Is Seidl's plan optimal for four electrons with a softened Coulomb repulsion?

On a continuous line, the unit cells from x = 0 to 7 have constant densities ρ = A 0.6, B 0.25, C 0.7, D 0.95, E 0.7, F 0.25, G 0.55. Pairs at distance d repel with w = 1/√(d² + 4). V is the least mean repulsion of any plan, a joint distribution of the 4 positions with density ρ.

Bounds on V are rounded outwards (lower ones down, upper ones up), and percentages come from the printed numbers. Numbers after “at least” are rounded down, and those after “within” up, as is the constant κ.

With ∫xρ = 13.85 and ∫x²ρ ≈ 62.033, the mean d² of a pair is at most (2/3)(62.033 − 191.823/4) ≈ 9.385, which would need a fixed centre of mass. As w is falling and convex in d², V ≥ 1.639.

The running totals of ρ are 0.6, 0.85, 1.55, 2.5, 3.2, 3.45, 4. Seidl's plan puts particles where they reach t, t + 1, t + 2 and t + 3, for t uniform in (0, 1), moving linearly through
t | positions | repulsion, at the unrounded positions
0 | 0, 2.21, 3.47, 4.71 | 1.940
0.2 | 0.33, 2.5, 3.68, 5 | 1.953
0.45 | 0.75, 2.86, 3.95, 6 | 1.844
0.5 | 0.83, 2.93, 4, 6.09 | 1.844
0.55 | 0.92, 3, 4.07, 6.18 | 1.842
0.6 | 1, 3.05, 4.14, 6.27 | 1.840
0.85 | 2, 3.32, 4.5, 6.73 | 1.942
1 | 2.21, 3.47, 4.71, 7 | 1.929
Integrating over t gives V ≤ 1.902419. The plan would be optimal if w were convex in d, but w is concave below d ≈ 1.41. The tangent at d = 2.55 stays under w down to 0, and using it on that stretch makes w convex and gives V ≥ 1.869570. The two differ because neighbours come within 1.08.

A plan on cell centres becomes a continuous one, with the same distances, when all particles slide together across their cells. This one gives V ≤ 1.924:
probability | cells | d | repulsion, rounded
0.05 | ACDF | 2, 3, 5, 1, 3, 2 | 0.354 + 0.277 + 0.186 + 0.447 + 0.277 + 0.354 = 1.895
0.2 | ACEE | 2, 4, 4, 2, 2, 0 | 0.354 + 0.224 + 0.224 + 0.354 + 0.354 + 0.500 = 2.010
0.15 | ACEF | 2, 4, 5, 2, 3, 1 | 0.354 + 0.224 + 0.186 + 0.354 + 0.277 + 0.447 = 1.842
0.05 | ADDF | 3, 3, 5, 0, 2, 2 | 0.277 + 0.277 + 0.186 + 0.500 + 0.354 + 0.354 = 1.948
0.15 | ADDG | 3, 3, 6, 0, 3, 3 | 0.277 + 0.277 + 0.158 + 0.500 + 0.277 + 0.277 = 1.766
0.25 | BDDG | 2, 2, 5, 0, 3, 3 | 0.354 + 0.354 + 0.186 + 0.500 + 0.277 + 0.277 = 1.948
0.15 | CCEG | 0, 2, 4, 2, 4, 2 | 0.500 + 0.354 + 0.224 + 0.354 + 0.224 + 0.354 = 2.010

For a lower bound, take any plan and round each coordinate up or down at random, independently and without bias, to a mesh of spacing h. That adds a variance of h²/6 on average, so if w″ ≤ κ the repulsion rises by at most κh²/6 for each pair, or κh² in all. Here w″ peaks at d² = 6, and κ = 0.0253 suffices. Whatever the plan, each cell's weight goes equally to its ends, giving node occupations m. So for any potential u on the nodes, the rounded plan costs at least the mesh bound, Σmu + min(repulsion − Σu), minimized over all their configurations. For h = 1, with an optimal u rounded:
x = 0, 1, 2, 3, 4, 5, 6, 7: m = 0.3, 0.425, 0.475, 0.825, 0.825, 0.475, 0.4, 0.275; u = 0.013, 0.178, 0.375, 0.469, 0.456, 0.362, 0.158, 0
Rounded down, Σmu is 1.2559 and the minimum is 0.6337, with particles at 1, 3, 4 and 6.

Finer meshes, with upper bounds from sliding plans across cells of side h (the best of which stands for V in gap/V), give
h | nodes | mesh bound | κh², rounded up | V ≥ | V ≤ | gap/V | time
1 | 8 | 1.889 | 0.026 | 1.863 | 1.924 | 3.2% | 0.02 s
1/2 | 15 | 1.8964 | 0.0064 | 1.8900 | 1.9063 | 0.86% | 0.02 s
1/4 | 29 | 1.8996 | 0.0016 | 1.8980 | 1.9021 | 0.22% | 0.08 s
1/8 | 57 | 1.90031 | 0.00040 | 1.89991 | 1.90086 | 0.050% | 0.4 s
1/16 | 113 | 1.900467 | 0.000099 | 1.900368 | 1.900586 | 0.011% | 4 s

In the finest mesh plan, particles can coincide, and the centre of mass has variance 0.20, against 0.28 in Seidl's. A particle's mean distance to its nearest neighbour, by its cell, is (uncertified)
cell | A | B | C | D | E | F | G
Seidl's plan | 2.14 | 1.68 | 1.18 | 1.16 | 1.18 | 1.68 | 2.18
mesh plan | 2.32 | 1.65 | 1.06 | 0.78 | 1.03 | 1.74 | 2.35

The best of these bounds are 1.900368 ≤ V ≤ 1.900586, so Seidl's plan is too high by at least 0.096%. Changing the range in w = 1/√(d² + s), and taking the better of the mesh h = 1/8 and the bounds from Seidl's plan:
s | V ≥ | V ≤ | Seidl's plan | which is
0.25 | 2.7157 | 2.7158 | 2.7158 | optimal, as the tangent at d = 0.64 leaves w unchanged at all its distances
1 | 2.4383 | 2.4403 | 2.4403 | within 0.083%, but not proved optimal
9 | 1.5083 | 1.5088 | 1.5169 | too high by at least 0.53%
36 | 0.90259 | 0.90269 | 0.90713 | too high by at least 0.49%